Contact forces on a line: energy bounds for AAABC with masses 1 : 6 : 4

Particles on a continuous line, at zero total momentum, have H = Σpᵢ²/2mᵢ − Σgᵢⱼ δ(xᵢ − xⱼ), with ħ = 1, masses m_A = 1, m_B = 6 and m_C = 4, and couplings g_AA = 3, g_AB = 3, g_AC = 1 and g_BC = 0. Like particles are bosons. Bound the bottom E of the spectrum of AAABC, and test its stability.

Bounds given as decimals are rounded outwards (lower ones down, upper ones up), and decimal values of ε down. Percentages come from the printed numbers.

Pairs. If the kinetic energy is shared out as Σaᵢⱼpᵢⱼ², with pᵢⱼ conjugate to xᵢ − xⱼ, each attractive pair contributes at least −g²/4a. With μ the reduced mass, the naive a = 1/(8μ) drops the pairs' overall motion, and Hall and Post's a = (mᵢ + mⱼ)/(2μΣm) does not. Their optimized version also mixes spectators' momenta into each pᵢⱼ (particles are numbered alphabetically). Percentages are gaps to the best upper bound, relative to its size.
The attractive pairs AA, AB and AC get a = (1/4, 7/48, 5/32) and E ≥ 3 × (−9) + 3 × (−108/7) + 3 × (−8/5) = −2733/35 (120%), or a = (2/13, 49/156, 25/104) and E ≥ 3 × (−117/8) + 3 × (−351/49) + 3 × (−26/25) ≥ −68.49 (93%). With p₁₂ = (p₁ − p₂)/2, p₁₄ = (p₁ − p₄)/2 − (20/81)(p₂ + p₃) − (41/162)p₅ and p₁₅ = (p₁ − p₅)/2 + (27/296)(p₂ + p₃) + (13/148)p₄, the shares can be a = (0.39691, 0.31942, 0.14426), rounded down, and E ≥ −43.34 (22%).

Orderings. Cut space into the orderings of the particles, and split each contact's g into shares y and y′ for the two orderings that meet there. In one ordering, give the particles numbers u that step up by y from left to right. Completing the squares |∂ᵢΨ + 2mᵢuᵢΨ|², with Σmu shifted to 0, absorbs those shares and leaves the energy ε = −2[Σmu² − (Σmu)²/Σm], so E ≥ min ε. One choice is y = g/2. Another is Barta's, 2mᵢuᵢ = −∂ᵢ ln ψ for ψ = exp(−Σκᵢⱼ|xᵢ − xⱼ|) with κ = μg, and then ε is ψ's local energy. Mirror images are counted together.
Here κ = 3/2 (AA), 18/7 (AB), 4/5 (AC) and 0 (BC).
ordering | ε for y = g/2 | 2mu from ψ | its ε
AAABC | −657/13 | −223/35, −118/35, −13/35, 54/7, 12/5 | −31.73
AAACB | −357/13 | −223/35, −118/35, −13/35, 12/5, 54/7 | −31.73
AABAC | −717/13 | −223/35, −118/35, 18/7, 167/35, 12/5 | −38.64
AABCA | −267/13 | −223/35, −118/35, 18/7, 4/5, 223/35 | −46.91
AACAB | −541/13 | −223/35, −118/35, 4/5, 43/35, 54/7 | −31.78
AACBA | −167/13 | −223/35, −118/35, 4/5, 18/7, 223/35 | −46.91
ABAAC | −1047/13 | −223/35, −18/7, 62/35, 167/35, 12/5 | −34.53
ABACA | −475/13 | −223/35, −18/7, 62/35, 4/5, 223/35 | −42.80
ACAAB | −970/13 | −223/35, −4/5, −62/35, 43/35, 54/7 | −27.67
BAAAC | −1737/13 | −54/7, −43/35, 62/35, 167/35, 12/5 | −19.39
Halving is limited by BAAAC, where u = (0, 3/2, 3, 9/2, 5) and E ≥ −2[263/2 − 29²/13] = −1737/13 (276%). Barta's choice is limited by AABCA, and gives E ≥ −46.91 (32%).

Best shares. Maximizing min ε, with y + y′ ≥ g at each contact, is a convex problem, whose solution is rounded here. The last column compares its multipliers with the orderings' probabilities in the best one-term trial state, each rounded so that they add up to 1.
ordering | y | ε | probability
AAABC | 1.5, 1.5, 1, −0.22 | −36.09 | 0.123 / 0.127
AAACB | 1.5, 1.5, 0.78, 0.22 | −36.09 | 0.054 / 0.055
AABAC | 1.5, 1.67, 2, −1.46 | −35.94 | 0.155 / 0.163
AABCA | 1.5, 1.67, −0.08, 2.46 | −35.87 | 0.141 / 0.117
AACAB | 1.5, 1.71, 0.22, 0.67 | −36.00 | 0.057 / 0.055
AACBA | 1.5, 1.63, 0.08, 2.33 | −36.07 | 0.114 / 0.091
ABAAC | 2.35, 1.33, 1.5, −1.57 | −36.09 | 0.122 / 0.142
ABACA | 2.35, 1.33, −0.63, 2.57 | −35.97 | 0.123 / 0.102
ACAAB | 2.69, −0.71, 1.5, 0.65 | −36.02 | 0.058 / 0.062
BAAAC | 0.65, 1.5, 1.5, −1.69 | −36.06 | 0.053 / 0.086
So E ≥ −36.09, and with six decimals in y, E ≥ −36.01 (1.5%, 0.1 s).

Upper bounds. The state exp(−Σ c × gap between neighbours) is continuous if each rate c depends only on the two groups that the gap separates, and an ordering then has weight Π1/c, as does its mirror image.
Barta's ψ has c = 223/35 (A|AABC), 54/7 (B|AAAC), 12/5 (C|AAAB), 341/35 (AA|ABC), 313/35 (AB|AAC), 251/35 (AC|AAB) and 354/35 (BC|AAA), and the weighted mean of its unrounded ε gives E ≤ −33.93. Rates (6, 9.9, 4.3, 9.6, 11, 8.6, 11) give −35.11, and a sum of six such terms gives −35.49 (4.4 s).

Result. The same method bounds the fragments, whose energies are the break-up thresholds. For the whole cluster, −36.01 ≤ E ≤ −35.49. The thresholds obey E(AAAB) ≥ −30.72, E(AABC) ≥ −16.06, E(AAB) + E(AC) ≥ −13.75 and E(AAAC) ≥ −12.58, and the rest are no lower than the last, so AAABC is stable by at least 4.7.